Lower bounds from smaller clusters, for a negative biexciton with hole masses 3 and 1 and electron mass 5

Five point charges move in continuous three-dimensional space, with H = Σ pᵢ²/2mᵢ + Σᵢ<ⱼ qᵢqⱼ/rᵢⱼ and ħ = 1. Particles 1 to 5 have charges −1, −1, −1, +1, +1 and masses 5, 5, 5, 3, 1. E is the bottom of the spectrum, at zero total momentum. No exclusion principle is imposed, as if identical particles were bosons or all had different internal states. Labels such as 14 name groups of particles. Bound E by splitting H.

Bounds are rounded outwards (lower ones down, upper ones up). Gaps, and percentages of them, come from the printed numbers.

If H is split into pieces, E is at least the sum of their ground energies. An attraction −g/r with kinetic energy νk²/2, where the momentum k is conjugate to the separation, has the ground energy −g²/(2ν). An isolated pair has ν = 1/mᵢ + 1/mⱼ:
attracting pairs | g | ν | energy alone
14, 24, 34 | 1 | 8/15 | −0.9375
15, 25, 35 | 1 | 1.2 | −5/12

Drop the repulsions (12, 13, 23, 45) and divide each particle's kinetic energy equally among its attractions. Rounded down, the pairs get ν₁₄ = ν₂₄ = ν₃₄ = 0.2111; ν₁₅ = ν₂₅ = ν₃₅ = 13/30, so E ≥ −½[3 × 1/0.2111 + 3 × 1/(13/30)] ≥ −10.5672. Better, particle 1 gives all to 14; 2 gives all to 24; 3 gives all to 34; 4 gives 1/3 to 14, 1/3 to 24 and 1/3 to 34; 5 gives 1/3 to 15, 1/3 to 25 and 1/3 to 35. Then ν₁₄ = ν₂₄ = ν₃₄ = 0.3111; ν₁₅ = ν₂₅ = ν₃₅ = 1/3, and E ≥ −½[3 × 1/0.3111 + 3 × 1/(1/3)] ≥ −9.3217.

At zero total momentum p₁ can be eliminated, and any combination Σcₙpₙ with cⱼ − cᵢ = 1 (and c₁ = 0) is conjugate to the separation of i and j. A semidefinite program picks
k₁₄ = 0.621p₂ + 0.621p₃ + p₄ + 0.464p₅, ν₁₄ = 0.387
k₁₅ = 0.302p₂ + 0.302p₃ + 0.226p₄ + p₅, ν₁₅ = 0.555
k₂₄ = −0.621p₂ + 0.379p₄ − 0.157p₅, ν₂₄ = 0.387
k₂₅ = −0.302p₂ − 0.076p₄ + 0.698p₅, ν₂₅ = 0.555
k₃₄ = −0.621p₃ + 0.379p₄ − 0.157p₅, ν₃₄ = 0.387
k₃₅ = −0.302p₃ − 0.076p₄ + 0.698p₅, ν₃₅ = 0.555
To three decimals, Σνk² is 0.4p₂² + 0.4p₃² + 0.533p₄² + 1.198p₅² + 0.4p₂·p₃ + 0.4p₂·p₄ + 0.4p₂·p₅ + 0.4p₃·p₄ + 0.4p₃·p₅ + 0.4p₄·p₅, and twice the kinetic energy is 0.4p₂² + 0.4p₃² + 0.533p₄² + 1.2p₅² + 0.4p₂·p₃ + 0.4p₂·p₄ + 0.4p₂·p₅ + 0.4p₃·p₄ + 0.4p₃·p₅ + 0.4p₄·p₅. Unrounded, the latter minus the former is positive semidefinite. So E ≥ −½[3 × 1/0.387 + 3 × 1/0.555] ≥ −6.5787.

A triple can also keep part of a repulsion. Each takes a positive part of the kinetic form, which fixes its three ν (rounded here, with their shares of the isolated values; the rest of each is spent in triples that lack that pair). Its energy is at least inf (hφ)/φ for its Hamiltonian h and any φ > 0 (Barta). Here log φ is a polynomial of 255 terms in compactified distances, and Bernstein expansions verify the infimum. With optimized shares:
145 (and likewise 245, 345): potential −0.15/r₁₄ − 0.21/r₁₅ + (1/3)/r₄₅, with ν₁₄ = 0.08337 (16%), ν₁₅ = 0.16341 (14%), ν₄₅ = 0.01334 (1.0%). Its pair 14 alone would have −0.1349, and the triple is above −0.13541.
124 (and likewise 134, 234): potential −0.425/r₁₄ − 0.425/r₂₄ + 0.52/r₁₂, with ν₁₄ = 0.2100 (39%), ν₂₄ = 0.2100 (39%), ν₁₂ < 0.0001. Its pair 14 alone would have −0.4301, and the triple is above −0.43669.
125 (and likewise 135, 235): potential −0.395/r₁₅ − 0.395/r₂₅ + 0.48/r₁₂, with ν₁₅ = 0.3571 (30%), ν₂₅ = 0.3571 (30%), ν₁₂ = 0.0018 (0.45%). Its pair 15 alone would have −0.2185, and the triple is above −0.21990.
So E ≥ −3 × 0.13541 − 3 × 0.43669 − 3 × 0.21990 ≥ −2.3760.

From above, 300 correlated Gaussians give E ≤ −1.4989, in ball arithmetic. Relative to that energy:
pieces | E ≥ | gap | seconds
pairs, equal shares | −10.5672 | 605% | –
pairs, tuned shares | −9.3217 | 522% | –
pairs, mixed momenta | −6.5787 | 339% | 0.03
triples | −2.3760 | 59% | 67
Thus −2.3760 ≤ E ≤ −1.4989, from the row for triples. Triples close 83% of the gap that pairs leave.

The rest is uncertified. The triples' own trial energies add up to −2.3508, so up to about 2.9% of their gap comes from bounding them, and the rest from the splitting. With the repulsions dropped, the best triples would give about −6.37. In the Gaussian state the repulsion is 1.55 (12, 13, 23) and 0.556 (45), or 41% of the pairs' gap of 5.0798. Each triple's mean in that state exceeds its bound. The last column is the loss, relative to |E|, of the best splitting without that triple and its copies.
triple | mean | excess, over all copies | loss without it
145 (×3) | −0.02574 | 0.32901 | 21%
124 (×3) | −0.34676 | 0.26979 | 106%
125 (×3) | −0.12715 | 0.27825 | 64%

The relaxations' optimal ⟨1/r⟩, beside the Gaussian state's:
pairs | coupling | pairs' optimum | triples' optimum | Gaussians
12, 13, 23 | +1 | dropped | 0.0090 | 0.515
14, 24, 34 | −1 | 2.58 | 1.0 | 1.05
15, 25, 35 | −1 | 1.80 | 0.56 | 0.653
45 | +1 | dropped | under 0.005 | 0.556